Band gap of a local-pseudopotential model of AlP in the wurtzite structure

The lattice is hexagonal (P6₃mc), with a = 3.86 Å and c/a = 1.64. In hexagonal axes (120°), a primitive cell has Al at (1/3, 2/3, 0) and (2/3, 1/3, 1/2), and P at (1/3, 2/3, 3/8) and (2/3, 1/3, 7/8). Reciprocal vectors G = (h, j, l) have integer entries, and a position τ has phase G·τ = 2π(hτ₁ + jτ₂ + lτ₃).

In eV, an electron has H = 13.46 |k + G|² + V, where |G|² = h² + hj + j² + (3/4)(la/c)², with no spin–orbit coupling and no cutoff on G. V(G) is the mean of w exp(−iG·τ) over the four atoms' positions τ. The model's form factors w vanish except at these G and their images under symmetry:

G | G² | w of Al | w of P
(1, 0, 0) | 1 | −1.32 | −5.15
(0, 0, 2) | 1.115 | −1.1 | −4.66
(1, 0, 1) | 1.279 | −0.96 | −3.93
(1, 0, 2) | 2.115 | 0.15 | −1.32
(1, 1, 0) | 3 | 0.97 | 0.12
(1, 0, 3) | 3.510 | 1.2 | 0.58
(2, 0, 0) | 4 | 1.3 | 0.86
(1, 1, 2) | 4.115 | 1.29 | 0.88
(2, 0, 1) | 4.279 | 1.26 | 0.9
(0, 0, 4) | 4.462 | 1.21 | 0.91

The lowest eight bands Eₙ(k) are filled. Bound the gap Δ = min E₉(k) − max E₈(k) over the whole zone.

Bounds on V, |k| and the bands are rounded outwards (lower ones down, upper ones up), and scaled squared distances up. Unless stated otherwise, percentages and bounds on Δ come from the printed numbers.

Each species' structure factor gives the Fourier coefficients:

G | count | Σ exp(−iG·τ), Al | Σ exp(−iG·τ), P | V(G)
(1, 0, 0) | 6 | −1 | −1 | 1.618
(0, 0, 2) | 2 | 2 | 2i | −0.55 − 2.33i
(1, 0, 1) | 12 | −1.732i | −1.225 + 1.225i | 1.204 − 0.788i
(1, 0, 2) | 12 | −1 | −i | −0.038 + 0.33i
(1, 1, 0) | 6 | 2 | 2 | 0.545
(1, 0, 3) | 12 | −1.732i | −1.225 − 1.225i | −0.178 − 0.697i
(2, 0, 0) | 6 | −1 | −1 | −0.54
(1, 1, 2) | 12 | 2 | 2i | 0.645 + 0.44i
(2, 0, 1) | 12 | 1.732i | 1.225 − 1.225i | 0.276 + 0.270i
(0, 0, 4) | 2 | 2 | −2 | 0.15

With their counts, the sizes add up to about 65.2, and subdividing the cell proves V ≥ −18.6. Symmetry and time reversal leave 1/24 of the zone, a polyhedron with corners Γ = (0, 0, 0), A = (0, 0, 1/2), M = (1/2, 0, 0), L = (1/2, 0, 1/2), K = (1/3, 1/3, 0) and H = (1/3, 1/3, 1/2). There |k| ≤ 0.635, so beyond a cutoff H ≥ d(G) = 13.46(|G| − 0.635)² − 18.6. Once every d exceeds 14, the Ritz matrix minus Σ V|G⟩⟨G|V/(d − 14) over omitted waves (Schur) is a lower matrix, whose levels below 14 eV are lower bounds. Where a coarse search puts the edges, the two matrices give:

waves | next G² | least d | E₈ at Γ | E₉ at M
55 | 3.51 | 2 | ≤ 9.51, no lower bound | ≤ 12.00, no lower bound
135 | 6.51 | 31 | [8.77, 8.98] | [11.18, 11.35]
263 | 9.51 | 62 | [8.894, 8.922] | [11.2866, 11.2961]
463 | 13.66 | 108 | [8.90961, 8.91019] | [11.29055, 11.29146]

With 463 waves, the main points of the zone have these levels.

k | levels for V = 0 | lower bands, roughly | E₈ | E₉
Γ | 0, 3.75 (×2), 13.46 (×6) | −4.1, −2.8, 3.2, 7.8, 7.8, 8.7, 8.9 | [8.90, 8.92] | [11.67, 11.68]
A | 0.94 (×2), 8.45 (×2), 14.40 (×12) | −3.5, −3.5, 5.4, 5.4, 8.3, 8.3, 8.3 | [8.31, 8.32] | [12.36, 12.37]
M | 3.37 (×2), 7.12 (×4), 10.10 (×2), 13.85 (×4) | −2.8, −2.2, 3.4, 4.2, 5.2, 6.5, 6.7 | [7.90, 7.91] | [11.29, 11.30]
L | 4.30 (×4), 11.03 (×4), 11.81 (×4) | −2.5, −2.5, 3.3, 3.3, 7.0, 7.0, 7.1 | [7.07, 7.08] | [11.60, 11.61]
K | 4.49 (×3), 8.24 (×6) | −2.4, −2.4, 4.2, 4.2, 4.5, 6.1, 6.1 | [6.20, 6.22] | [11.62, 11.63]
H | 5.43 (×6), 12.93 (×6) | −2.3, −2.3, 3.6, 3.6, 5.2, 5.2, 7.4 | [7.44, 7.45] | [12.61, 12.62]

In between, H(k) − 13.46|k|² is affine in k. So on a tetrahedron, the top Ritz value in the centre's eight valence states is convex, and its corner values bound E₈ from above. For E₉, add to the lower matrix a large multiple of the projector on the centre's eight lowest states. That has rank eight, so the least eigenvalue μ is still at most E₉. For any point c, μ − 13.46|k − c|² is concave in k, so its least value at the corners bounds the whole cell. With rounded entries, twelve tetrahedra give E₉ ≥ 9.99:

corners (worst 6 cells) | μ there | c | 13.46 × squared distance to c | least difference
(1/4, 0, 1/4), A, L, (1/6, 1/6, 1/4) | 11.79, 11.12, 10.65, 12.29 | (0.28, 0, 0.5) | 0.25, 1.06, 0.66, 0.53 | 9.99
(1/6, 1/6, 1/4), M, K, H | 12.09, 10.10, 11.07, 11.28 | (0.46, 0.07, 0.11) | 0.98, 0.10, 0.75, 1.28 | 10.00
(1/6, 1/6, 1/4), A, L, (1/6, 1/6, 1/2) | 12.20, 11.13, 10.71, 13.04 | (0.28, 0, 0.5) | 0.53, 1.06, 0.66, 0.30 | 10.05
(1/6, 1/6, 0), M, K, (1/6, 1/6, 1/4) | 13.09, 10.33, 11.10, 11.95 | (0.47, 0.05, 0) | 0.95, 0.03, 0.82, 1.18 | 10.28
(1/6, 1/6, 1/4), M, L, H | 12.45, 10.59, 10.69, 11.55 | (0.48, 0.04, 0.22) | 1.01, 0.20, 0.32, 1.17 | 10.37
(1/4, 0, 1/4), M, L, (1/6, 1/6, 1/4) | 11.72, 11.06, 10.62, 12.43 | (0.5, 0, 0.37) | 0.90, 0.52, 0.07, 1.18 | 10.54

Conversely, E₈ ≥ 8.90961 at Γ and E₉ ≤ 11.29146 at M, so Δ ≤ 2.38185. The slack is the distance to that, as a share of its size. Now bisect the worst cell repeatedly, each half keeping its parent's bound if that is better. Here the corner values and distances aren't rounded.

tetrahedra | max E₈ ≤ | min E₉ ≥ | Δ ≥ | slack | time
3 + 3 | 12.26 | 9.14 | −3.12 | 231% | 3.1 s
12 + 12 | 10.33 | 10.00 | −0.33 | 114% | 16 s
50 + 50 | 9.13 | 10.98 | 1.85 | 22% | 71 s
200 + 200 | 8.9113 | 11.2903 | 2.3790 | 0.12% | 270 s

So 2.3790 ≤ Δ ≤ 2.38185 eV in this model. Before rounding, the cutoff's uncertainty in the two levels behind the upper bound makes up 54% of this interval. Discarding the cells whose bounds rule them out puts the maximum within 0.16 of Γ and the minimum within 0.037 of M, up to symmetry, so the gap is indirect. The direct gap at Γ is at least 11.6727 − 8.91019 = 2.76251.

Measured from E₈ at Γ, band 9 at three of these points depends on the six shells with the largest sums of |V(G)|² as follows.

w set to 0 at | M | L | K
no shell | [2.37, 2.40] | [2.68, 2.71] | [2.70, 2.73]
G² = 1 | [−0.20, −0.19] | [−0.16, −0.15] | [−1.51, −1.50]
G² = 1.115 | [0.43, 0.44] | [−0.24, −0.23] | [−1.73, −1.72]
G² = 1.279 | [−0.14, −0.13] | [0.56, 0.57] | [1.56, 1.57]
G² = 3.510 | [1.82, 1.83] | [1.82, 1.83] | [2.09, 2.10]
G² = 4.115 | [1.88, 1.90] | [2.04, 2.05] | [1.96, 1.97]
G² = 4.279 | [2.49, 2.50] | [2.83, 2.84] | [2.91, 2.92]